Raising a lower bound with T1 and T2 operators, a few at a time: 5 electrons in 5 orbitals of HC≡C···H···NO with H1 1.28 Å from C2 and 1.29 Å from N

The reacting complex HC≡C···H···NO, with H1 1.28 Å from C2 and 1.29 Å from N, in a straight line. It lies in the xy plane. Bond lengths in Å: N–O 1.20. We keep 5 electrons in 5 localized ROHF/6-31G orbitals of the doublet, and freeze the other 24. Filled in the mean field: 1 = σ(H1–C2), 2 = πz(N–O). Half filled: 3 = π*(N–O). Empty: 4 = πz*(N–O), 5 = σ*(H1–C2).

Let a_p and b_p remove an up and a down electron from orbital p, and E_pq = a_p†a_q + b_p†b_q. Then H = Σ h_pq E_pq + ½ Σ (pq|rs) (E_pq E_rs − δ_qr E_ps) is defined by these rounded integrals, with h_pq = h_qp and (pq|rs) = (qp|rs) = (rs|pq). Any others are set to zero. That can drop small repulsion integrals, apart from their mean field, which we add to h. With that and the rounding, this H is only a model of the active space. Energies are in millihartree.
h11 = −2091, h22 = −2209, h33 = −2020, h44 = −1948, h55 = −1334, h13 = 131, h15 = −106, h24 = −61, h35 = −30
(11|11) = 618, (11|22) = 242, (11|33) = 315, (11|44) = 267, (11|55) = 603, (22|22) = 581, (22|33) = 476, (22|44) = 564, (22|55) = 294, (33|33) = 556, (33|44) = 531, (33|55) = 386, (44|44) = 616, (44|55) = 341, (55|55) = 670
(13|13) = 45, (14|14) = 2, (15|15) = 138, (23|23) = 14, (24|24) = 190, (25|25) = 3, (34|34) = 23, (35|35) = 49, (45|45) = 8
(11|13) = 58, (11|15) = 11, (11|24) = 40, (11|35) = −68, (22|13) = −60, (22|15) = 25, (22|24) = −70, (22|35) = 63, (33|13) = −71, (33|15) = 25, (33|24) = 54, (33|35) = 76, (44|13) = −74, (44|15) = 30, (44|24) = 27, (44|35) = 80, (55|13) = 16, (55|15) = 74, (55|24) = 68, (55|35) = −43
(12|23) = −3, (12|34) = −3, (13|15) = −43, (13|24) = −17, (13|35) = −38, (14|23) = −3, (14|34) = −5, (15|24) = 9, (15|35) = 13, (23|25) = 3, (23|34) = 7, (23|45) = 3, (24|35) = 21, (25|34) = 3, (25|45) = 5, (34|45) = 6

E₀ is the lowest energy of this finite-basis H for 5 electrons with total spin 1/2. ⟨H⟩ is linear in the moments γ_pq = ⟨E_pq⟩ and Γ(pq|rs) = ⟨E_pq E_rs⟩ − δ_qr γ_ps, the spin-free one- and two-electron reduced density matrices (RDMs). As H is real, we can take the state to be real, with γ_pq = γ_qp and Γ(pq|rs) = Γ(rs|pq) = Γ(qp|sr). Minimizing ⟨H⟩ over all values of the moments that meet a chosen set of necessary conditions is a semidefinite program, and gives a lower bound (the variational 2-RDM method, or bootstrap).

Our operators are the excitations E_pq, the triplet excitations M_pq = √6 b_p†a_q, the singlet pairs S_pq = b_q a_p + b_p a_q, the triplet pairs T_pq = √6 a_q a_p, the hole pairs S† and T†, and c_p = √2 a_p and c†. The square roots only clear fractions. Averaging a state over all directions of its spin leaves γ and Γ unchanged, so we always do so, for trial states too. Then γ and Γ determine the averages of our operators' products, through ⟨a_p†a_q⟩ = γ_pq/2, ⟨a_p†b_r†b_s a_q⟩ = [2Γ(pq|rs) + Γ(ps|rq)]/6 and ⟨a_p†a_r†a_s a_q⟩ = [Γ(pq|rs) − Γ(ps|rq)]/6, and the same with a and b exchanged.

The N-representability conditions that we impose are:
- Sum rules, two for the number of electrons and one for the total spin: Σ γ_pp = 5, Σ_r Γ(pq|rr) = 4γ_pq and Σ Γ(pq|qp) = −4.
- The square O†O has ⟨O†O⟩ ≥ 0 for every real combination O of the operators in a chosen basis, so that their moment matrix ⟨A†B⟩ is positive semidefinite. It has a block for each type of operator, and the constant 1 counts as type E. Complete blocks give the P (S, T), Q (S†, T†) and G (E, M) conditions.

For a cubic operator O, the three-body terms cancel in the anticommutator {O†, O} = O†O + OO†, which we take as its square. So ⟨{O†, O}⟩ ≥ 0 is one more condition on the same moments (Erdahl). Cubic operators in the basis get blocks of their own, with entries ⟨{A†, B}⟩. The blocks Ec and Ma hold the products E_pq c_r (spin 1/2) and M_pq a_r (spin 3/2), and if complete they give the T2 condition. Sc and Ta hold S_pq c_r (spin 1/2) and T_pq a_r (spin 3/2), and give T1. Not all are independent, as S_pq c_r + S_qr c_p + S_rp c_q = 0. As in the T2′ condition, block Ec can also take linear operators L′ and L″, through ⟨(O + L′)†(O + L′) + (O + L″)(O + L″)†⟩ ≥ 0. We still write this as ⟨{O†, O}⟩, counting L′ and L″ among O's terms and marking them, as in c1′ and c1″.

This H is small enough to diagonalize, so we do that first. To make a trial state, we take the main kets of the exact lowest state, and optimize and round their amplitudes. This trial state, which we don't normalize, gives an upper bound. In its kets, pq creates the singlet pair a_p†b_q† + a_q†b_p†, pp creates a_p†b_p†, and a lone p creates a_p†.
ψ = 500|11 22 3⟩ − 123|11 44 3⟩ − 38|22 55 3⟩ + 30|11 24 3⟩ − 23|22 35 1⟩ + 19|11 34 2⟩ − 17|22 33 5⟩ − 9|15 22 3⟩ + 9|22 33 1⟩ + 9|44 55 3⟩ − 7|24 33 1⟩ + 6|35 44 1⟩ − 5|11 24 5⟩ + 4|22 55 1⟩ + 4|33 44 5⟩ + 3|11 44 5⟩ − 3|14 33 2⟩ + 3|15 44 3⟩ − 2|15 24 3⟩ + |23 55 4⟩
Its energy is U ≈ −6992.741, and its correlation energy, counted from its first ket, is 63. The orbitals hold 1.98, 1.88, 1.00, 0.12 and 0.02 electrons. By the gap we mean U minus the lower bound, and by a gain or loss a rise or fall of the lower bound. We also use E₀ to judge our progress and decide when to stop.

We start with every linear and quadratic operator in the basis. The bound is then −6997.37.

At each step we look for single operators or small groups that would rule out the current minimizer, and shortlist them, mainly by cheap estimates that use ψ. We try each candidate by solving again, and keep the one that raises the bound most per operator. Those that we show or work through are picked afterwards: the winner, and a sample that favours large gains and violations. Choices are made before rounding, and ties or very near ties are broken arbitrarily. Gains, losses and computed bounds follow from the rounded gaps, so a very small gain or loss shows as zero. Moments, matrix entries, weights and other diagnostics are each rounded from unrounded values, so they can disagree in the last digits, or show as zero when small. Numbers are computed in floating point unless they are called proved. Proved bounds are rounded outwards, and the windows between them come from the printed numbers, as do percentages. By the minimizer we mean the optimal moments, taken near their analytic centre if they aren't unique.

The dual solution is a certificate: it writes ⟨H⟩ as the bound plus nonnegative terms, such as weighted squares. A term's slack is its value in ψ, so the slacks add up to the gap and show where the bound, or ψ, falls short. In a tight certificate, an operator's square can therefore have a large weight only if the operator nearly annihilates ψ. A certificate's split into squares isn't unique, so squares that we quote in different places can come from different splits. If a square averages to −v at the minimizer, forcing it up to zero should raise the bound by about kv²/2, where k is its stiffness. A new operator often gains more than that, since it allows other squares too. One extra solve gives the stiffness of every square: 1/k = gᵀ(∇²Φ)⁻¹g, where g is the gradient of that average with respect to the independent moments, and Φ = −μ Σ log det is the interior-point solver's barrier, summed over the blocks and scalar inequalities, at the central path's point with μ = gap/200.

Step 1. The gap is 4.63. We try 22 candidates, and show 9.
Slack in each block or other part of the certificate, leaving out any that rounds to zero: E 1.76, M 1.68, S 0.60, S† 0.13, T 0.20, T† 0.26.
(a) The minimizer has Γ(34|43) = −0.10 (−0.06 in ψ; coefficient 23 in ⟨H⟩). For A = E34c2,
⟨{A†, A}⟩ = 2γ33 − Γ(22|33) + Γ(22|44) + 2Γ(34|43) = −0.054
So O = A has ⟨{O†, O}⟩ = −0.054, against 0.0010 in ψ.
Adding E34c2 would give the enlarged matrix the lowest eigenvalue −0.054, whose eigenvector's square has stiffness 210, which suggests a gain of 0.31. It gains 0.23.
(b) The minimizer has Γ(13|31) = −0.964 (−0.989 in ψ; coefficient 45 in ⟨H⟩) and Γ(11|33) = 1.959 (1.983 in ψ). For A = T13a5,
⟨{A†, A}⟩ = 6 − 3γ11 − 3γ33 − 3γ55 + Γ(11|33) + Γ(11|55) − Γ(13|31) − Γ(15|51) + Γ(33|55) − Γ(35|53) = −0.038
So O = A has ⟨{O†, O}⟩ = −0.038, against 0 in ψ.
Adding T13a5 would give eigenvalue −0.038 and stiffness 2000, so we expect 1.4. It gains 1.22.
Gains from other candidates: E43c4 and E44c3 → 0.20; M11a2 and M31a2 → 0.07; M12a4 → 0.01; M31a5 → 0.26; M53a5 → 0.54; S15c3 and S33c5 → 0.18; S34c2 → 0.40.
We keep T13a5, which takes three electrons from σ(H1–C2), π*(N–O) and σ*(H1–C2).

Step 2. The gap is 3.41. We try 22 candidates, and show 9.
Terms with most slack, taking at most one from each block: the square of E11 + 0.96 E55 + 0.68 E13 − 2.03 + … with weight 198 has 0.8; the square of M15 − 0.53 M24 − 0.23 M55 + 0.13 M42 + … with weight 107 has 0.44; the square of S15 − 0.11 S35 − 0.06 S24 − 0.04 S55 + … with weight 319 has 0.21.
(a) The minimizer has Γ(34|43) = −0.096 (−0.062 in ψ; coefficient 23 in ⟨H⟩). For A = E34c2,
⟨{A†, A}⟩ = 2γ33 − Γ(22|33) + Γ(22|44) + 2Γ(34|43) = −0.057
So O = A has ⟨{O†, O}⟩ = −0.057, against 0.0010 in ψ.
Adding E34c2 would give eigenvalue −0.057 and stiffness 160, so we expect 0.26. It gains 0.17.
(b) The minimizer has Γ(34|43) = −0.096 (−0.062 in ψ; coefficient 23 in ⟨H⟩). For A = S34c2,
⟨{A†, A}⟩ = 4 − 2γ22 − 2γ33 − 2γ44 + Γ(22|33) + Γ(22|44) + 2Γ(33|44) + 2Γ(34|43) = −0.060
So O = A has ⟨{O†, O}⟩ = −0.060, against 0.0010 in ψ.
Adding S34c2 would give eigenvalue −0.060 and stiffness 140, so we expect 0.25. It gains 0.19.
Gains from other candidates: E42c3, E43c4 and E44c3 → 0.22; E43c4 and E44c3 → 0.18; M12a3, M22a4 and M32a3 → 0.28; M22a3 → 0.09; M22a4, M32a3 and M42a4 → 0.17; S13c2 and S44c2 → 0.08; T12a4 → 0.01.
We keep S34c2, which takes three electrons from πz(N–O), π*(N–O) and πz*(N–O).

Step 3. The gap is 3.22. We try 57 candidates, and show 7.
The off-diagonal moments that lower the minimizer's energy most, relative to ψ, are Γ(13|44) = 0.018 (0.001 in ψ; coefficient −148 in ⟨H⟩), Γ(35|44) = −0.016 (−0.004 in ψ; coefficient 160 in ⟨H⟩), Γ(15|15) = −0.164 (−0.150 in ψ; coefficient 138 in ⟨H⟩) and Γ(24|35) = −0.052 (−0.018 in ψ; coefficient 42 in ⟨H⟩).
Gains from some candidates: M21a5, M32a5 and M41a3 → 0.09; M22a4 and M32a3 → 0.09; S11c5 and S55c3 → 0.07; S22c3 and S23c4 → 0.18; S22c3, S23c4 and S44c3 → 0.27; S23c4 and S44c3 → 0.18; T12a4 → 0.01.
A larger group can help where its members can't. So when progress is slow, we may also add many of a block's operators at once, and repeatedly drop those that the certificate needs least. Of the groups along the way that are small enough for one step (never over 14) and keep over 15% of the gain that the pruning starts with, we take the one that gains most per operator. Blocks that are hardly violated or lack fewer than four operators are left out. A dash means that the operators added gain too little to be worth pruning, or that pruning left no such group. In block Ec the pruning starts from only 64 of the missing operators.
block | lowest eigenvalue if complete | missing operators | gain from all | group left by pruning | its gain | per operator
Ec | −0.058 | 135 | 3.03 | E14c2, E22c3, E23c2, E23c4, E24c3, E43c2 | 0.25 | 0.042
Ma | −0.026 | 50 | 1.37 | M12a3, M22a4, M32a3 | 0.28 | 0.093
Sc | −0.058 | 49 | 2.22 | S11c3, S11c5, S13c5, S14c2, S23c4, S33c1, S35c1, S44c3, S55c3 | 0.78 | 0.087
Ta | −0.012 | 9 | 0.16 | – | – | –
We keep M12a3, M22a4 and M32a3.

Step 4. The gap is 2.940. We try 67 candidates, and show 5.
Slack by part: E 1.35, M 0.73, S 0.39, S† 0.14, T 0.04, T† 0.04, Ma 0.24, Sc 0.01.
Gains from some candidates: E32c2, E32c4 and E34c4 → 0.092; M21a5 and M32a5 → 0.116; M31a2 → 0.070; S22c3 and S24c3 → 0.105; S23c4 and S44c3 → 0.104.
We again add many operators at once and prune them. In block Ec the pruning starts from only 64 of the missing operators.
block | lowest eigenvalue if complete | missing operators | gain from all | group left by pruning | its gain | per operator
Ec | −0.045 | 135 | 2.750 | E13c2, E22c3, E22c4, E23c2, E23c4, E24c2, E24c4, E33c1, E35c2, E43c2, E43c4, E44c2, E44c3, c1′ | 0.271 | 0.019
Ma | −0.027 | 47 | 1.092 | M11a3, M12a4, M13a5, M22a3, M31a2, M31a5, M33a5, M42a3, M43a4, M44a5, M51a3, M51a5, M52a3, M53a5 | 0.635 | 0.045
Sc | −0.046 | 49 | 1.940 | S11c3, S11c5, S12c4, S13c5, S23c4, S33c1, S33c5, S35c1, S44c1, S44c3, S44c5, S55c3 | 0.930 | 0.078
Ta | −0.013 | 9 | 0.212 | T12a5, T13a4, T14a5, T23a5, T34a5 | 0.149 | 0.030
We keep S11c3, S11c5, S12c4, S13c5, S23c4, S33c1, S33c5, S35c1, S44c1, S44c3, S44c5 and S55c3.

Step 5. The gap is 2.010. We try 40 candidates, and show 8.
Terms with most slack: the square of E55 + E11 + 0.7 E13 − 2.22 + … with weight 143 has 0.6; the square of S13c5 + 0.43 S23c4 − 0.33 S34c2 + 0.15 S11c5 + … with weight 41 has 0.16; the square of M15 − 0.14 M11 − 0.11 M24 − 0.08 M51 + … with weight 169 has 0.15.
The minimizer has Γ(22|33) = 1.870 (1.884 in ψ) and γ44 = 0.125 (0.119 in ψ). For A = S23c4, B = S22c3, C = S44c3 and D = S44c5,
⟨{A†, A}⟩ = 4 − 2γ22 − 2γ33 − 2γ44 + 2Γ(22|33) + Γ(22|44) + 2Γ(23|32) + Γ(33|44) = 0.0216
⟨{A†, B}⟩ = 2γ24 − 2Γ(22|24) + 2Γ(23|34) = −0.259, ⟨{B†, B}⟩ = 8 − 8γ22 − 4γ33 + 4Γ(22|22) + 4Γ(22|33) = 3.95
⟨{A†, C}⟩ = 2γ24 − 2Γ(23|34) − 2Γ(24|33) − 2Γ(24|44) = 0.261, ⟨{B†, C}⟩ = 4Γ(24|24) = −1.85, ⟨{C†, C}⟩ = 8 − 4γ33 − 8γ44 + 4Γ(33|44) + 4Γ(44|44) = 3.98
⟨{A†, D}⟩ = −2Γ(24|35) − 2Γ(25|34) = 0.10, ⟨{B†, D}⟩ = 0, ⟨{C†, D}⟩ = −4γ35 + 4Γ(35|44) = −0.02, ⟨{D†, D}⟩ = 8 − 8γ44 − 4γ55 + 4Γ(44|44) + 4Γ(44|55) = 7.44
So O = A + 0.04B − 0.04C − 0.01D has ⟨{O†, O}⟩ = −0.0027, against 0.0011 in ψ.
Adding S22c3 would give eigenvalue −0.0049 and stiffness 3900, so we expect 0.047. It gains 0.071.
Other candidates:
add | lowest eigenvector of the enlarged matrix | eigenvalue −v | eigenvector's square in ψ | k | kv²/2 | gain
E25c1 | E25c1 | −0.0011 | 0.0065 | 960 | 0.001 | 0.000
M11a2 | 0.7 M11a2 − 0.7 M22a4 − 0.2 M12a3 + 0.04 M32a3 | −0.0064 | 0.013 | 1700 | 0.035 | 0.056
M31a2 | M22a4 + 0.1 M12a3 − 0.06 M32a3 − 0.03 M31a2 | −0.0018 | 0.0054 | 14000 | 0.023 | 0.034
S13c2, S33c2 | S33c2 + 0.07 S13c2 | −0.023 | 0.012 | 120 | 0.032 | 0.032
S14c2 | 0.9 S14c2 − 0.3 S12c4 − 0.2 S34c2 − 0.1 S33c1 + … | −0.0058 | 0.0044 | 1100 | 0.019 | 0.036
S22c1 | 0.6 S44c1 − 0.5 S34c2 + 0.4 S35c1 + 0.1 S22c1 + … | −0.0054 | 0.022 | 460 | 0.007 | 0.022
S33c2 | S33c2 | −0.014 | 0.013 | 120 | 0.012 | 0.013
We keep S22c3, which takes three electrons from πz(N–O) and π*(N–O). To see why S23c4 and S22c3 go together, note that S23c4|11 24 3⟩ = −0.5 S22c3|11 22 3⟩ and S23c4|11 34 2⟩ = −0.5 S22c3|11 22 3⟩. In ψ, |11 24 3⟩, |11 34 2⟩ and |11 22 3⟩ have amplitudes 30, 19 and 500, so they cancel in S23c4 + 0.049 S22c3. Its square averages to 0.0057 in ψ, against 0.018 for S23c4 alone. The new certificate has S22c3 in the square of S13c5 + 0.59 S23c4 + 0.23 S35c1 − 0.05 S34c2 + 0.03 S22c3 + …, with weight 36, and its cross terms with S22c3 supply 2.4 of the coefficient 14 of Γ(23|34) in ⟨H⟩.

Step 6. The gap is 1.939. We try 57 candidates, and show 11.
(a) The minimizer has Γ(13|22) = −0.064 (−0.037 in ψ; coefficient −120 in ⟨H⟩) and Γ(12|43) = 0.015 (0.005 in ψ; coefficient −6 in ⟨H⟩). For A = M11a2, B = M22a4, C = M12a3 and D = M32a3,
⟨{A†, A}⟩ = 3γ11 − 3Γ(11|11) − Γ(11|22) − 2Γ(12|21) = 0.0079
⟨{A†, B}⟩ = Γ(11|24) + 2Γ(12|41) = 0.0019, ⟨{B†, B}⟩ = 3γ22 − 3Γ(22|22) − Γ(22|44) − 2Γ(24|42) = 0.0097
⟨{A†, C}⟩ = 3Γ(11|13) + Γ(12|23) − Γ(13|22) = 0.037, ⟨{B†, C}⟩ = −2Γ(12|43) − Γ(13|42) = −0.015, ⟨{C†, C}⟩ = 3γ11 − 2Γ(11|22) − 2Γ(11|33) − Γ(12|21) − Γ(13|31) + Γ(22|33) − Γ(23|32) = 0.17
⟨{A†, D}⟩ = Γ(11|33) + 2Γ(13|31) = 0.006, ⟨{B†, D}⟩ = −2Γ(23|34) − Γ(24|33) = 0.148, ⟨{C†, D}⟩ = 3γ13 − Γ(12|23) − 2Γ(13|22) − 3Γ(13|33) = 0.10, ⟨{D†, D}⟩ = 3γ33 − Γ(22|33) − 2Γ(23|32) − 3Γ(33|33) = 2.97
So O = A − B − 0.3C + 0.06D has ⟨{O†, O}⟩ = −0.012, against 0.024 in ψ.
Adding M11a2 would give eigenvalue −0.0060 and stiffness 1700, so we expect 0.031. It gains 0.055.
(b) The minimizer has γ44 = 0.125 (0.119 in ψ) and Γ(11|44) = 0.2332 (0.2361 in ψ). For A = S14c5,
⟨{A†, A}⟩ = 4 − 2γ11 − 2γ44 − 2γ55 + 2Γ(11|44) + Γ(11|55) + 2Γ(14|41) + Γ(44|55) = −0.009
So O = A has ⟨{O†, O}⟩ = −0.0090, against 0.0063 in ψ.
Adding S14c5 would give eigenvalue −0.0086 and stiffness 900, so we expect 0.033. It gains 0.026.
Gains from other candidates: E43c3 → 0.001; M22a5, M31a5 and M41a2 → 0.005; S13c2 and S33c2 → 0.034; S22c1 → 0.048; S25c4 → 0.002; S33c2 → 0.015; S33c2, S34c1 and S45c3 → 0.040; S55c1 → 0.049; T12a5, T14a5 and T23a5 → 0.021.
We keep M11a2, which takes two electrons from σ(H1–C2) and πz(N–O) and puts one into σ(H1–C2).

Step 7. The gap is 1.884. We try 57 candidates, and show 7.
The minimizer has Γ(22|33) = 1.868 (1.884 in ψ). For A = S33c2,
⟨{A†, A}⟩ = 8 − 4γ22 − 8γ33 + 4Γ(22|33) + 4Γ(33|33) = −0.019
So O = A has ⟨{O†, O}⟩ = −0.019, against 0.013 in ψ.
Adding S33c2 would give eigenvalue −0.019 and stiffness 95, so we expect 0.017. It gains 0.015.
Other candidates:
add | eigenvector | −v | in ψ | k | kv²/2 | gain
E43c3 | E43c3 | −0.0017 | 0.0033 | 1400 | 0.002 | 0.003
M32a5 | M22a4 − 0.1 M11a2 + 0.1 M12a3 − 0.08 M32a5 + … | −0.0012 | 0.0049 | 16000 | 0.012 | 0.019
M42a4 | 0.9 M11a2 + 0.4 M42a4 − 0.2 M12a3 − 0.1 M22a4 + … | −0.0023 | 0.014 | 1300 | 0.003 | 0.008
S13c4, S33c2, S35c2 | S33c2 + 0.2 S13c4 − 0.2 S35c2 | −0.029 | 0.017 | 81 | 0.034 | 0.029
S22c1 | 0.8 S44c1 − 0.5 S34c2 − 0.2 S12c4 + 0.2 S22c1 + … | −0.012 | 0.037 | 190 | 0.014 | 0.055
S55c1 | 0.8 S55c1 − 0.5 S11c5 − 0.3 S33c5 + 0.1 S34c2 + … | −0.0018 | 0.0011 | 14000 | 0.023 | 0.048
We keep S22c1, which takes three electrons from σ(H1–C2) and πz(N–O). Note that S44c1|11 44 3⟩ = S22c1|11 22 3⟩. These kets have amplitudes −123 and 500 in ψ, so they cancel in S44c1 + 0.25 S22c1. Its square averages to 0.058 in ψ, against 0.52 for S44c1 alone. The new certificate has S22c1 in the square of S34c2 − 0.8 S11c5 + 0.67 S13c5 − 0.34 S44c1 − 0.06 S22c1 + …, with weight 16.

Step 8. The gap is 1.829. We try 37 candidates, and show 7.
The minimizer has Γ(22|44) = 0.013 (0.006 in ψ) and Γ(23|54) = −0.015 (−0.003 in ψ; coefficient 6 in ⟨H⟩). For A = M22a4, B = M12a3, C = M32a5 and D = M32a3,
⟨{A†, A}⟩ = 3γ22 − 3Γ(22|22) − Γ(22|44) − 2Γ(24|42) = 0.00887
⟨{A†, B}⟩ = −2Γ(12|43) − Γ(13|42) = −0.0109, ⟨{B†, B}⟩ = 3γ11 − 2Γ(11|22) − 2Γ(11|33) − Γ(12|21) − Γ(13|31) + Γ(22|33) − Γ(23|32) = 0.186
⟨{A†, C}⟩ = −2Γ(23|54) − Γ(24|53) = 0.0163, ⟨{B†, C}⟩ = −3Γ(13|53) = 0.000, ⟨{C†, C}⟩ = 3γ33 − 2Γ(22|33) + Γ(22|55) − Γ(23|32) − Γ(25|52) − 2Γ(33|55) − Γ(35|53) = 0.195
⟨{A†, D}⟩ = −2Γ(23|34) − Γ(24|33) = 0.1464, ⟨{B†, D}⟩ = 3γ13 − Γ(12|23) − 2Γ(13|22) − 3Γ(13|33) = 0.087, ⟨{C†, D}⟩ = Γ(22|35) − Γ(23|52) − 3Γ(33|35) = −0.003, ⟨{D†, D}⟩ = 3γ33 − Γ(22|33) − 2Γ(23|32) − 3Γ(33|33) = 2.98
So O = A + 0.1B − 0.1C − 0.05D has ⟨{O†, O}⟩ = −0.00085, against 0.0053 in ψ.
Adding M32a5 would give eigenvalue −0.0012 and stiffness 16000, so we expect 0.012. It gains 0.019.
Other candidates:
add | eigenvector | −v | in ψ | k | kv²/2 | gain
S13c2, S13c4, S15c2, S33c2, S35c2 | 0.9 S33c2 − 0.4 S15c2 − 0.2 S35c2 + 0.2 S13c4 + … | −0.016 | 0.015 | 200 | 0.026 | 0.352
S14c2 | 0.9 S14c2 − 0.2 S12c4 − 0.2 S23c4 + 0.2 S34c2 + … | −0.0053 | 0.0033 | 1500 | 0.021 | 0.033
S14c5, S15c4, S34c5 | 0.9 S14c5 − 0.5 S15c4 − 0.03 S34c5 | −0.0077 | 0.0065 | 530 | 0.016 | 0.017
S24c1 | 0.7 S24c1 + 0.6 S12c4 + 0.3 S23c4 − 0.3 S34c2 + … | −0.0027 | 0.00091 | 4300 | 0.016 | 0.033
S45c2 | 0.7 S34c2 + 0.5 S45c2 − 0.4 S23c4 − 0.2 S44c1 + … | −0.0059 | 0.0036 | 400 | 0.007 | 0.018
T23a4 | 0.8 T23a4 − 0.6 T13a5 | −0.00075 | 0.000065 | 9600 | 0.003 | 0.006
We keep S13c2, S13c4, S15c2, S33c2 and S35c2.

Step 9. The gap is 1.477. We try 51 candidates, and show 9.
Slack by part: E 0.43, M 0.26, S 0.21, S† 0.01, Ma 0.11, Sc 0.46.
Terms with most slack: the square of E24 − 0.3 E11 + 0.28 E35 + 0.78 + … with weight 189 has 0.24; the square of S15c2 − 0.43 S33c2 − 0.15 S13c4 + 0.07 S35c2 + … with weight 76 has 0.22.
Off the diagonal, the energy is lowered most by γ15 = 0.013 (0.007 in ψ; coefficient −212 in ⟨H⟩), Γ(35|44) = −0.009 (−0.004 in ψ; coefficient 160 in ⟨H⟩) and Γ(24|35) = −0.037 (−0.018 in ψ; coefficient 42 in ⟨H⟩).
The minimizer has γ44 = 0.125 (0.119 in ψ) and Γ(23|32) = −0.929 (−0.935 in ψ; coefficient 14 in ⟨H⟩). For A = T23a4,
⟨{A†, A}⟩ = 6 − 3γ22 − 3γ33 − 3γ44 + Γ(22|33) + Γ(22|44) − Γ(23|32) − Γ(24|42) + Γ(33|44) − Γ(34|43) = −0.0030
So O = A has ⟨{O†, O}⟩ = −0.0030, against 0.00010 in ψ.
Adding T23a4 would give eigenvalue −0.0030 and stiffness 7500, so we expect 0.034. It gains 0.038.
Other candidates:
add | eigenvector | −v | in ψ | k | kv²/2 | gain
E23c1, E41c5, E45c1 | 0.7 E41c5 − 0.7 E45c1 − 0.2 E23c1 | −0.0063 | 0.010 | 1100 | 0.022 | 0.014
E41c5 | E41c5 | −0.0015 | 0.0037 | 2400 | 0.003 | 0.002
M54a5 | M22a4 − 0.2 M11a2 + 0.2 M54a5 + 0.1 M12a3 + … | −0.00054 | 0.0046 | 16000 | 0.002 | 0.005
S14c2 | 0.9 S14c2 − 0.3 S12c4 + 0.2 S34c2 − 0.1 S23c4 + … | −0.0055 | 0.0040 | 2400 | 0.036 | 0.042
S34c1 | 0.7 S33c2 + 0.7 S15c2 − 0.2 S34c1 − 0.08 S13c4 + … | −0.0016 | 0.010 | 3500 | 0.004 | 0.006
S34c5 | S15c2 − 0.2 S33c2 − 0.09 S13c4 + 0.018 S34c5 + … | −0.00031 | 0.0012 | 73000 | 0.004 | 0.007
S45c2 | 0.6 S45c2 + 0.6 S34c2 − 0.5 S23c4 − 0.1 S33c5 + … | −0.0069 | 0.0035 | 400 | 0.010 | 0.022
S55c1 | 0.7 S55c1 − 0.5 S35c1 + 0.4 S13c5 − 0.3 S11c5 + … | −0.0036 | 0.0010 | 12000 | 0.078 | 0.113
We keep S55c1, which takes three electrons from σ(H1–C2) and σ*(H1–C2). Since S55c1 takes an electron from the nearly empty σ*(H1–C2), and its adjoint puts an electron into the nearly full σ(H1–C2), both nearly annihilate ψ, and its square averages to only 0.0025 there. The new certificate has S55c1 in the square of S11c5 + 0.72 S35c1 − 0.6 S55c1 − 0.45 S34c2 + …, with weight 43, and its cross terms with S55c1 supply −206 of the coefficient −212 of γ15 in ⟨H⟩.

Step 10. The gap is 1.364. We try 53 candidates, and show 9.
(a) The minimizer has γ44 = 0.123 (0.119 in ψ) and Γ(11|44) = 0.2341 (0.2361 in ψ). For A = S14c5, B = S33c2, C = S13c4 and D = S13c2,
⟨{A†, A}⟩ = 4 − 2γ11 − 2γ44 − 2γ55 + 2Γ(11|44) + Γ(11|55) + 2Γ(14|41) + Γ(44|55) = 0.00008
⟨{A†, B}⟩ = 0, ⟨{B†, B}⟩ = 8 − 4γ22 − 8γ33 + 4Γ(22|33) + 4Γ(33|33) = 0.0111
⟨{A†, C}⟩ = γ35 − Γ(11|35) − Γ(13|51) + Γ(34|45) = −0.0024, ⟨{B†, C}⟩ = 2Γ(13|42) = −0.021, ⟨{C†, C}⟩ = 4 − 2γ11 − 2γ33 − 2γ44 + 2Γ(11|33) + Γ(11|44) + 2Γ(13|31) + Γ(33|44) = 0.13
⟨{A†, D}⟩ = Γ(25|34) = −0.0158, ⟨{B†, D}⟩ = −4γ13 + 2Γ(13|22) + 4Γ(13|33) = −0.081, ⟨{C†, D}⟩ = −2γ24 + Γ(11|24) + Γ(24|33) = 0.06, ⟨{D†, D}⟩ = 4 − 2γ11 − 2γ22 − 2γ33 + Γ(11|22) + 2Γ(11|33) + 2Γ(13|31) + Γ(22|33) = 1.87
So O = A + 0.18B + 0.04C + 0.01D has ⟨{O†, O}⟩ = −0.00022, against 0.0067 in ψ.
Adding S14c5 would give eigenvalue −0.00027 and stiffness 3200, so we expect less than 0.001. It gains 0.000.
(b) The minimizer has γ44 = 0.123 (0.119 in ψ) and Γ(23|32) = −0.930 (−0.935 in ψ; coefficient 14 in ⟨H⟩). For A = T23a4,
⟨{A†, A}⟩ = 6 − 3γ22 − 3γ33 − 3γ44 + Γ(22|33) + Γ(22|44) − Γ(23|32) − Γ(24|42) + Γ(33|44) − Γ(34|43) = −0.0036
So O = A has ⟨{O†, O}⟩ = −0.0036, against 0.00010 in ψ.
Adding T23a4 would give eigenvalue −0.0036 and stiffness 8400, so we expect 0.054. It gains 0.059.
(c) The minimizer has γ44 = 0.123 (0.119 in ψ) and Γ(22|55) = 0.025 (0.030 in ψ). For A = S25c4, B = S34c2 and C = S44c5,
⟨{A†, A}⟩ = 4 − 2γ22 − 2γ44 − 2γ55 + Γ(22|44) + 2Γ(22|55) + 2Γ(25|52) + Γ(44|55) = 0.0031
⟨{A†, B}⟩ = γ35 − Γ(22|35) − Γ(23|52) − Γ(34|45) − Γ(35|44) = 0.0021, ⟨{B†, B}⟩ = 4 − 2γ22 − 2γ33 − 2γ44 + Γ(22|33) + Γ(22|44) + 2Γ(33|44) + 2Γ(34|43) = 0.0034
⟨{A†, C}⟩ = 2γ24 − 2Γ(24|44) − 2Γ(24|55) − 2Γ(25|54) = 0.154, ⟨{B†, C}⟩ = 2Γ(25|34) = −0.03, ⟨{C†, C}⟩ = 8 − 8γ44 − 4γ55 + 4Γ(44|44) + 4Γ(44|55) = 7.46
So O = A − 0.6B − 0.02C has ⟨{O†, O}⟩ = −0.0021, against 0.0034 in ψ.
Adding S25c4 would give eigenvalue −0.0060 and stiffness 380, so we expect 0.007. It gains 0.021.
Gains from other candidates: M32a5 → 0.027; S11c4 → 0.049; S22c5 → 0.007; S24c1 → 0.038; S35c4 → 0.055; S45c2 → 0.035.
We keep T23a4, which takes three electrons from πz(N–O), π*(N–O) and πz*(N–O). Since T23a4 takes an electron from the nearly empty πz*(N–O), and its adjoint puts an electron into the nearly full πz(N–O), both nearly annihilate ψ, and its square averages to only 0.0001 there. The new certificate has T23a4 in the square of T23a4 − 0.77 T13a5, with weight 27.

Step 11. The gap is 1.305. We try 51 candidates, and show 8.
add | eigenvector | −v | in ψ | k | kv²/2 | gain
M21a3 | 0.9 M22a4 − 0.4 M11a2 + 0.2 M12a3 + 0.023 M21a3 + … | −0.00010 | 0.0062 | 15000 | <0.001 | 0.001
M31a2, M32a5 | M22a4 + 0.1 M12a3 − 0.1 M11a2 − 0.08 M32a5 + … | −0.0032 | 0.0079 | 6000 | 0.031 | 0.034
M42a4 | 0.8 M22a4 − 0.5 M11a2 + 0.1 M12a3 − 0.1 M42a4 + … | −0.00023 | 0.0065 | 12000 | <0.001 | 0.002
S11c2 | 0.9 S15c2 − 0.3 S33c2 − 0.1 S13c4 − 0.01 S11c2 + … | −0.00069 | 0.0020 | 130000 | 0.031 | 0.051
S11c4 | 0.9 S15c2 − 0.3 S33c2 − 0.1 S13c4 − 0.04 S11c4 + … | −0.00075 | 0.0016 | 140000 | 0.039 | 0.056
S25c4 | 0.6 S25c4 − 0.6 S34c2 + 0.5 S23c4 + 0.1 S13c5 + … | −0.010 | 0.0029 | 430 | 0.022 | 0.032
S35c4 | 0.8 S15c2 − 0.6 S33c2 − 0.1 S13c4 − 0.03 S35c4 + … | −0.00088 | 0.0038 | 54000 | 0.021 | 0.063
S45c2 | 0.7 S45c2 + 0.6 S34c2 − 0.5 S23c4 + 0.09 S11c5 + … | −0.012 | 0.0033 | 550 | 0.040 | 0.040
We keep S35c4, which takes three electrons from π*(N–O), πz*(N–O) and σ*(H1–C2).

Step 12. The gap is 1.242. We try 51 candidates, and show 10.
(a) The minimizer has Γ(44|55) = 0.008 (0.002 in ψ) and Γ(14|41) = −0.1209 (−0.1182 in ψ; coefficient 2 in ⟨H⟩). For A = E41c5,
⟨{A†, A}⟩ = 2γ44 + Γ(11|55) + 2Γ(14|41) − Γ(44|55) = −0.00043
So O = A has ⟨{O†, O}⟩ = −0.00043, against 0.0037 in ψ.
Adding E41c5 would give eigenvalue −0.00043 and stiffness 1900, so we expect less than 0.001. It gains 0.000.
(b) The minimizer has γ44 = 0.124 (0.119 in ψ) and Γ(22|35) = −0.016 (−0.009 in ψ; coefficient 126 in ⟨H⟩). For A = S34c2, B = S25c4 and C = S44c1,
⟨{A†, A}⟩ = 4 − 2γ22 − 2γ33 − 2γ44 + Γ(22|33) + Γ(22|44) + 2Γ(33|44) + 2Γ(34|43) = 0.0034
⟨{A†, B}⟩ = γ35 − Γ(22|35) − Γ(23|52) − Γ(34|45) − Γ(35|44) = 0.0071, ⟨{B†, B}⟩ = 4 − 2γ22 − 2γ44 − 2γ55 + Γ(22|44) + 2Γ(22|55) + 2Γ(25|52) + Γ(44|55) = 0.008
⟨{A†, C}⟩ = 2Γ(12|43) = 0.032, ⟨{B†, C}⟩ = −2Γ(12|45) − 2Γ(15|42) = −0.014, ⟨{C†, C}⟩ = 8 − 4γ11 − 8γ44 + 4Γ(11|44) + 4Γ(44|44) = 0.50
So O = A − 0.7B − 0.1C has ⟨{O†, O}⟩ = −0.0060, against 0.0054 in ψ.
Adding S25c4 would give eigenvalue −0.010 and stiffness 420, so we expect 0.021. It gains 0.032.
(c) The minimizer has Γ(11|55) = 0.0022 (0.0038 in ψ) and Γ(22|55) = 0.0275 (0.0301 in ψ). For A = S15c2, B = S13c4, C = S35c2 and D = S11c2,
⟨{A†, A}⟩ = 4 − 2γ11 − 2γ22 − 2γ55 + Γ(11|22) + 2Γ(11|55) + 2Γ(15|51) + Γ(22|55) = 0.00169
⟨{A†, B}⟩ = Γ(24|53) = 0.0092, ⟨{B†, B}⟩ = 4 − 2γ11 − 2γ33 − 2γ44 + 2Γ(11|33) + Γ(11|44) + 2Γ(13|31) + Γ(33|44) = 0.135
⟨{A†, C}⟩ = −2γ13 + Γ(13|22) + 2Γ(13|55) + 2Γ(15|53) = −0.0069, ⟨{B†, C}⟩ = Γ(15|42) = 0.012, ⟨{C†, C}⟩ = 4 − 2γ22 − 2γ33 − 2γ55 + Γ(22|33) + Γ(22|55) + 2Γ(33|55) + 2Γ(35|53) = 0.140
⟨{A†, D}⟩ = −4γ15 + 4Γ(11|15) + 2Γ(15|22) = 0.0744, ⟨{B†, D}⟩ = 2Γ(13|24) = 0.04, ⟨{C†, D}⟩ = 4Γ(13|15) = 0.15, ⟨{D†, D}⟩ = 8 − 8γ11 − 4γ22 + 4Γ(11|11) + 4Γ(11|22) = 7.45
So O = A − 0.07B + 0.07C − 0.01D has ⟨{O†, O}⟩ = −0.00023, against 0.0013 in ψ.
Adding S11c2 would give eigenvalue −0.00074 and stiffness 120000, so we expect 0.033. It gains 0.054.
Gains from other candidates: M31a2 and M32a5 → 0.031; S14c3 → 0.025; S22c5 → 0.004; S25c1 → 0.001; S45c2 → 0.038; S55c4 → 0.043; T12a4 → 0.016.
We keep S11c2, which takes three electrons from σ(H1–C2) and πz(N–O).

Step 13. The gap is 1.188. We try 49 candidates, and show 10.
add | eigenvector | −v | in ψ | k | kv²/2 | gain
M13a4 | 0.9 M22a4 − 0.5 M11a2 + 0.2 M12a3 − 0.006 M13a4 + … | −0.00010 | 0.0068 | 9900 | <0.001 | 0.001
M31a2 | M22a4 − 0.2 M11a2 + 0.2 M12a3 − 0.03 M31a2 + … | −0.0022 | 0.0078 | 5000 | 0.012 | 0.017
M51a2 | 0.9 M22a4 − 0.5 M11a2 + 0.2 M12a3 − 0.005 M51a2 + … | −0.00012 | 0.0066 | 10000 | <0.001 | 0.001
S14c3 | 0.9 S33c2 + 0.3 S15c2 + 0.3 S14c3 + 0.2 S13c4 + … | −0.0056 | 0.013 | 2200 | 0.034 | 0.042
S25c1, S34c1, S45c1 | 0.8 S33c2 − 0.4 S25c1 − 0.3 S45c1 − 0.3 S34c1 + … | −0.0088 | 0.015 | 1600 | 0.062 | 0.075
S34c1 | 0.9 S33c2 − 0.3 S34c1 + 0.3 S15c2 − 0.08 S13c4 + … | −0.0058 | 0.014 | 2000 | 0.034 | 0.042
S45c2 | 0.7 S45c2 + 0.5 S34c2 − 0.5 S23c4 + 0.08 S11c5 + … | −0.012 | 0.0034 | 570 | 0.041 | 0.039
S55c4 | 0.9 S15c2 − 0.4 S33c2 − 0.09 S13c4 + 0.009 S55c4 + … | −0.00054 | 0.0015 | 290000 | 0.042 | 0.051
T12a4 | 0.9 T23a4 + 0.3 T12a4 + … | −0.0012 | 0.00016 | 13000 | 0.009 | 0.020
T24a5 | 0.9 T23a4 + 0.4 T24a5 + … | −0.0022 | 0.00070 | 2000 | 0.005 | 0.008
We keep S55c4, which takes three electrons from πz*(N–O) and σ*(H1–C2). The new certificate has S55c4 in the square of S15c2 − 0.45 S33c2 − 0.1 S13c4 + 0.007 S55c4 + …, with weight 111, and its cross terms with S55c4 supply 3.0 of the coefficient 18 of Γ(15|24) in ⟨H⟩.

Step 14. The gap is 1.137. We try 48 candidates.
As a check, we then solve for each operator not yet in block Sc, with these gains: S11c4 → 0.014; S12c3 → 0.000; S12c5 → 0.001; S14c2 → 0.025; S14c3 → 0.050; S14c5 → 0.008; S15c3 → 0.000; S15c4 → 0.009; S22c4 → 0.001; S22c5 → 0.006; S23c1 → 0.000; S23c5 → 0.010; S24c1 → 0.025; S24c3 → 0.000; S24c5 → 0.011; S25c1 → 0.001; S25c3 → 0.010; S25c4 → 0.036; S33c4 → 0.005; S34c1 → 0.050; S34c5 → 0.043; S44c2 → 0.007; S45c1 → 0.004; S45c2 → 0.043; S45c3 → 0.043; S55c2 → 0.003.
The best of these is also the best of our candidates. We keep S14c3, which takes three electrons from σ(H1–C2), π*(N–O) and πz*(N–O).

In tables, O combines the new operators, and perhaps some already in the basis, so that its square has a negative average at the minimizer.

Steps 15 to 18, showing only what we keep:
step | gap | add | O | ⟨{O†, O}⟩ | in ψ | gain
15 | 1.087 | S34c5 | S15c2 + 0.5 S33c2 + 0.1 S14c3 + 0.04 S34c5 + 0.03 S13c2 + 0.03 S35c4 | −0.0011 | 0.0067 | 0.046
16 | 1.041 | S45c2 | S45c2 + 0.9 S34c2 − 0.7 S23c4 − 0.06 S22c3 | −0.019 | 0.0094 | 0.040
17 | 1.001 | T24a5 | T23a4 − 0.4 T24a5 | −0.0012 | 0.00076 | 0.021
18 | 0.980 | S11c4 | S15c2 + 0.07 S14c3 − 0.02 S11c4 + 0.018 S34c5 − 0.005 S11c2 + 0.004 S55c4 | −0.000061 | 0.0010 | 0.020

Step 19. The gap is 0.960. We try 24 candidates, and show 7.
Slack by part: E 0.26, M 0.11, S 0.06, S† 0.01, Sc 0.51, Ta 0.01.
Terms with most slack: the square of S15c2 − 0.83 S33c2 − 0.16 S13c4 + 0.1 S35c2 + … with weight 43 has 0.28; the square of E24 + 0.25 E42 + 0.19 E35 + 0.48 + … with weight 223 has 0.17; the square of M15 − 0.08 M51 + 0.04 M33 + 0.04 M11 + … with weight 217 has 0.08.
Gains from some candidates: S14c5 → 0.004; S22c4 → 0.005; S24c1 → 0.014; S24c5 → 0.016; S25c4 → 0.016; S45c1 → 0.005; T12a4 → 0.014.
We again add many operators at once and prune them. In block Ec the pruning starts from only 64 of the missing operators.
block | lowest eigenvalue if complete | missing operators | gain from all | group left by pruning | its gain | per operator
Ec | −0.0064 | 135 | 0.773 | – | – | –
Ma | −0.0044 | 46 | 0.109 | M13a5, M24a5, M33a5, M44a5, M51a3, M51a5, M53a5 | 0.042 | 0.0060
Sc | −0.0045 | 22 | 0.057 | S24c1, S25c4 | 0.033 | 0.017
Ta | −0.00054 | 7 | 0.014 | – | – | –
We keep S24c1 and S25c4.

Step 20, showing only what we keep:
step | gap | add | O | ⟨{O†, O}⟩ | in ψ | gain
20 | 0.927 | T12a4 | T23a4 + 0.3 T12a4 − 0.2 T24a5 | −0.00047 | 0.00025 | 0.018

At steps 5, 16, 17 and 20 we also tried adding many operators at once and pruning them, but got no better small group. With 38 operators added, the bound is −6993.650 and the gap is 0.909. We stop here, after trying two more steps and undoing them, because they gain little per operator. The first one's best candidate, S44c2, would gain only 0.009. Adding many operators at once and pruning them gives no better small group.

To judge what completing one block would gain, we can add up kv²/2 over the negative eigenvectors that it would have at the last minimizer:
block | lowest eigenvalue | Σ kv²/2 | gain
Ec | −0.0056 | 0.57 | 0.724
Ma | −0.0027 | 0.043 | 0.080
Sc | −0.0034 | 0.019 | 0.024
Ta | 0 | 0 | 0.000
Completing every cubic block would leave a gap of 0.185.

To see which of the first 18 choices still matter, we take each out of the final basis in turn:
operators | gain when added | loss if removed now
T13a5 | 1.22 | 0.460
S34c2 | 0.19 | 1.074
M12a3, M22a4, M32a3 | 0.28 | 0.000
S11c3, S11c5, S12c4, S13c5, S23c4, S33c1, S33c5, S35c1, S44c1, S44c3, S44c5, S55c3 | 0.930 | 1.664
S22c3 | 0.071 | 0.164
M11a2 | 0.055 | 0.000
S22c1 | 0.055 | 0.030
S13c2, S13c4, S15c2, S33c2, S35c2 | 0.352 | 0.790
S55c1 | 0.113 | 0.083
T23a4 | 0.059 | 0.161
S35c4 | 0.063 | 0.063
S11c2 | 0.054 | 0.071
S55c4 | 0.051 | 0.017
S14c3 | 0.050 | 0.045
S34c5 | 0.046 | 0.037
S45c2 | 0.040 | 0.038
T24a5 | 0.021 | 0.027
S11c4 | 0.020 | 0.020

The sum-of-squares certificate for the conditions that we chose, rounded to rational numbers and verified in exact arithmetic, proves E₀ ≥ −6993.651. These are some of its main squares:
weight | operator | slack
230 | E24 + 0.25 E42 + 0.13 E35 + 0.21 + … | 0.16
208 | M15 − 0.08 M51 + 0.05 M33 + 0.04 M31 + … | 0.08
80 | S22† − 0.53 S24† + 0.22 S44† + 0.03 S33† + … | 0.01
140 | S15c2 − 0.31 S33c2 − 0.08 S13c4 + 0.05 S35c2 + … | 0.14
85 | S13c5 + 0.59 S11c5 + 0.29 S23c4 − 0.21 S34c2 + … | 0.05
51 | S35c1 + 0.91 S11c5 − 0.36 S34c2 − 0.36 S12c4 + … | 0.04
Note that S22†|11 44 3⟩ = S44†|11 22 3⟩. These kets have amplitudes −123 and 500 in ψ, so they cancel in S22† + 0.25 S44†. Its square averages to 0.0003 in ψ, against 0.23 for S22† alone.

With the trial state, we have proved −6993.651 ≤ E₀ ≤ −6992.740, a window of 0.911, or 1.4% of ψ's correlation energy. Our earlier diagonalization gave E₀ ≈ −6992.833, so the lower bound is off by 0.818 and the upper by 0.093.